Single positivity conditions for spinless fermions on a wheel with five spokes

The c are fermion operators, and n = c†c. There are N particles. Enclose the lowest eigenvalue E₀ of
  H = 3n₁n₂ + 3n₁n₅ + 3n₁n₆ + 3n₂n₃ + 3n₂n₆ + 3n₃n₄ + 4n₃n₆ + 3n₄n₅ + 4n₄n₆ + 3n₅n₆ − (c†₁c₂ + c†₁c₅ + c†₁c₆ − c†₂c₃ − c†₂c₆ − c†₃c₄ + c†₃c₆ − c†₄c₅ + c†₄c₆ − c†₅c₆ + h.c.); N = 2

Bounds are rounded outwards (lower ones down, upper ones up). Percentages come from the rounded numbers as printed.

H is unchanged by complex conjugation and the site permutation (2 5)(3 4). Average the ground state over the group that these generate, and write ≃ between operators that then have equal means. Then H ≃ −4c†₁c₂ − 2c†₁c₆ + 4c†₂c₃ + 4c†₂c₆ + 2c†₃c₄ − 4c†₃c₆ + 6n₁n₂ + 3n₁n₆ + 6n₂n₃ + 6n₂n₆ + 3n₃n₄ + 8n₃n₆. The aim is to write this as a constant plus positive multiples of operators P with ⟨P⟩ ≥ 0. Below, |A|² is A†A. The standard conditions D, Q and G are A†A for A made of cc, c†c† and c†c, while T1 and T2 are A†A + AA† for ccc and c†cc.

With inequalities on single sites and bonds, the operators are
  P₁ = 2 − Σn ≃ 2 − n₁ − 2n₂ − 2n₃ − n₆ (mean 0)
  P₂ = n₁n₂ (D)
  P₃ = |n₁(1 − n₂) − c†₁c₂|² = n₁ + n₂ − 2n₁n₂ − (c†₁c₂ + h.c.) ≃ n₁ + n₂ − 2c†₁c₂ − 2n₁n₂
  P₄ = n₁n₆ (D)
  P₅ = |n₁(1 − n₆) − c†₁c₆|² = n₁ + n₆ − 2n₁n₆ − (c†₁c₆ + h.c.) ≃ n₁ + n₆ − 2c†₁c₆ − 2n₁n₆
  P₆ = |2n₁(1 − n₆) − c†₁c₆|² = 4n₁ + n₆ − 5n₁n₆ − (2c†₁c₆ + h.c.) ≃ 4n₁ + n₆ − 4c†₁c₆ − 5n₁n₆
  P₇ = n₂n₃ (D)
  P₈ = |n₂(1 − n₃) + c†₂c₃|² = n₂ + n₃ − 2n₂n₃ + (c†₂c₃ + h.c.) ≃ n₂ + n₃ + 2c†₂c₃ − 2n₂n₃
  P₉ = n₂n₆ (D)
  P₁₀ = |n₂(1 − n₆) + c†₂c₆|² = n₂ + n₆ − 2n₂n₆ + (c†₂c₆ + h.c.) ≃ n₂ + n₆ + 2c†₂c₆ − 2n₂n₆
  P₁₁ = |2n₂(1 − n₆) + c†₂c₆|² = 4n₂ + n₆ − 5n₂n₆ + (2c†₂c₆ + h.c.) ≃ 4n₂ + n₆ + 4c†₂c₆ − 5n₂n₆
  P₁₂ = n₃n₄ (D)
  P₁₃ = |n₃(1 − n₄) + c†₃c₄|² = n₃ + n₄ − 2n₃n₄ + (c†₃c₄ + h.c.) ≃ 2n₃ + 2c†₃c₄ − 2n₃n₄
  P₁₄ = n₃n₆ (D)
  P₁₅ = |n₃(1 − n₆) − c†₃c₆|² = n₃ + n₆ − 2n₃n₆ − (c†₃c₆ + h.c.) ≃ n₃ + n₆ − 2c†₃c₆ − 2n₃n₆
  P₁₆ = |2n₃(1 − n₆) − c†₃c₆|² = 4n₃ + n₆ − 5n₃n₆ − (2c†₃c₆ + h.c.) ≃ 4n₃ + n₆ − 4c†₃c₆ − 5n₃n₆
Then 7H ≃ 25P₁ + 70P₂ + 14P₃ + 37P₄ + 3P₅ + 2P₆ + 70P₇ + 14P₈ + 74P₉ + 6P₁₀ + 4P₁₁ + 35P₁₂ + 7P₁₃ + 88P₁₄ + 6P₁₅ + 4P₁₆ − 50, so E₀ ≥ −50/7 ≥ −7.1429.

Allowing triangles too, the new operators are
  P₁₇ = |c₁ − 2c₂ − c₆|² = n₁ + 4n₂ + n₆ − (2c†₁c₂ + c†₁c₆ − 2c†₂c₆ + h.c.) ≃ n₁ + 4n₂ + n₆ − 4c†₁c₂ − 2c†₁c₆ + 4c†₂c₆
  P₁₈ = |2c₁ − 2c₂ − c₆|² = 4n₁ + 4n₂ + n₆ − (4c†₁c₂ + 2c†₁c₆ − 2c†₂c₆ + h.c.) ≃ 4n₁ + 4n₂ + n₆ − 8c†₁c₂ − 4c†₁c₆ + 4c†₂c₆
  P₁₉ = n₁n₂n₆ + (1 − n₁)(1 − n₂)(1 − n₆) = 1 − n₁ − n₂ − n₆ + n₁n₂ + n₁n₆ + n₂n₆ (T1)
  P₂₀ = |2c₂ + 2c₃ + c₆|² = 4n₂ + 4n₃ + n₆ + (4c†₂c₃ + 2c†₂c₆ + 2c†₃c₆ + h.c.) ≃ 4n₂ + 4n₃ + n₆ + 8c†₂c₃ + 4c†₂c₆ + 4c†₃c₆
  P₂₁ = n₂n₃n₆ + (1 − n₂)(1 − n₃)(1 − n₆) = 1 − n₂ − n₃ − n₆ + n₂n₃ + n₂n₆ + n₃n₆ (T1)
  P₂₂ = |c₃ + c₄ − c₆|² = n₃ + n₄ + n₆ + (c†₃c₄ − c†₃c₆ − c†₄c₆ + h.c.) ≃ 2n₃ + n₆ + 2c†₃c₄ − 4c†₃c₆
  P₂₃ = |c₃ + c₄ − 2c₆|² = n₃ + n₄ + 4n₆ + (c†₃c₄ − 2c†₃c₆ − 2c†₄c₆ + h.c.) ≃ 2n₃ + 4n₆ + 2c†₃c₄ − 8c†₃c₆
Then 13H ≃ 17P₁ + 72P₂ + 33P₄ + 72P₇ + 6P₈ + 54P₉ + 39P₁₂ + 86P₁₄ + 3P₁₇ + 5P₁₈ + 6P₁₉ + 5P₂₀ + 18P₂₁ + 8P₂₂ + 5P₂₃ − 58, so E₀ ≥ −58/13 ≥ −4.4616.

For an upper bound, take the state (unnormalized; a ket lists its sites' occupations, and its own creation operators stand in the order of those sites):
  |110000⟩ − 3|101000⟩ + 3|100100⟩ − |100010⟩ − |011000⟩ + 4|010100⟩ − 4|010010⟩ + |010001⟩ − 2|001100⟩ + 4|001010⟩ − |000110⟩ − |000011⟩ on sites 1, 2, 3, 4, 5 and 6, with ⟨c†₁c₂⟩ = ⟨c†₁c₅⟩ = 1/4, ⟨c†₁c₆⟩ = −1/38, ⟨c†₂c₃⟩ = ⟨c†₄c₅⟩ = −27/76, ⟨c†₂c₆⟩ = ⟨c†₅c₆⟩ = −1/19, ⟨c†₃c₄⟩ = −17/76, ⟨c†₃c₆⟩ = ⟨c†₄c₆⟩ = 3/76, ⟨n₁n₂⟩ = ⟨n₁n₅⟩ = ⟨n₂n₃⟩ = ⟨n₂n₆⟩ = ⟨n₄n₅⟩ = ⟨n₅n₆⟩ = 1/76, ⟨n₁n₆⟩ = ⟨n₃n₆⟩ = ⟨n₄n₆⟩ = 0, ⟨n₃n₄⟩ = 1/19
This gives −4·(1/4) − 2·(−1/38) + 4·(−27/76) + 4·(−1/19) + 2·(−17/76) − 4·(3/76) = −121/38 from the hopping and 18·(1/76) + 3·(1/19) = 15/38 from the interaction. So ⟨H⟩ = −53/19 ≤ −2.7894.

Hence −4.4616 ≤ E₀ ≤ −2.7894, a gap of 53% of the energy that the trial state gains by hopping (3.184). Numerically (uncertified) E₀ ≈ −2.9229, so the lower bound has 92% of the slack.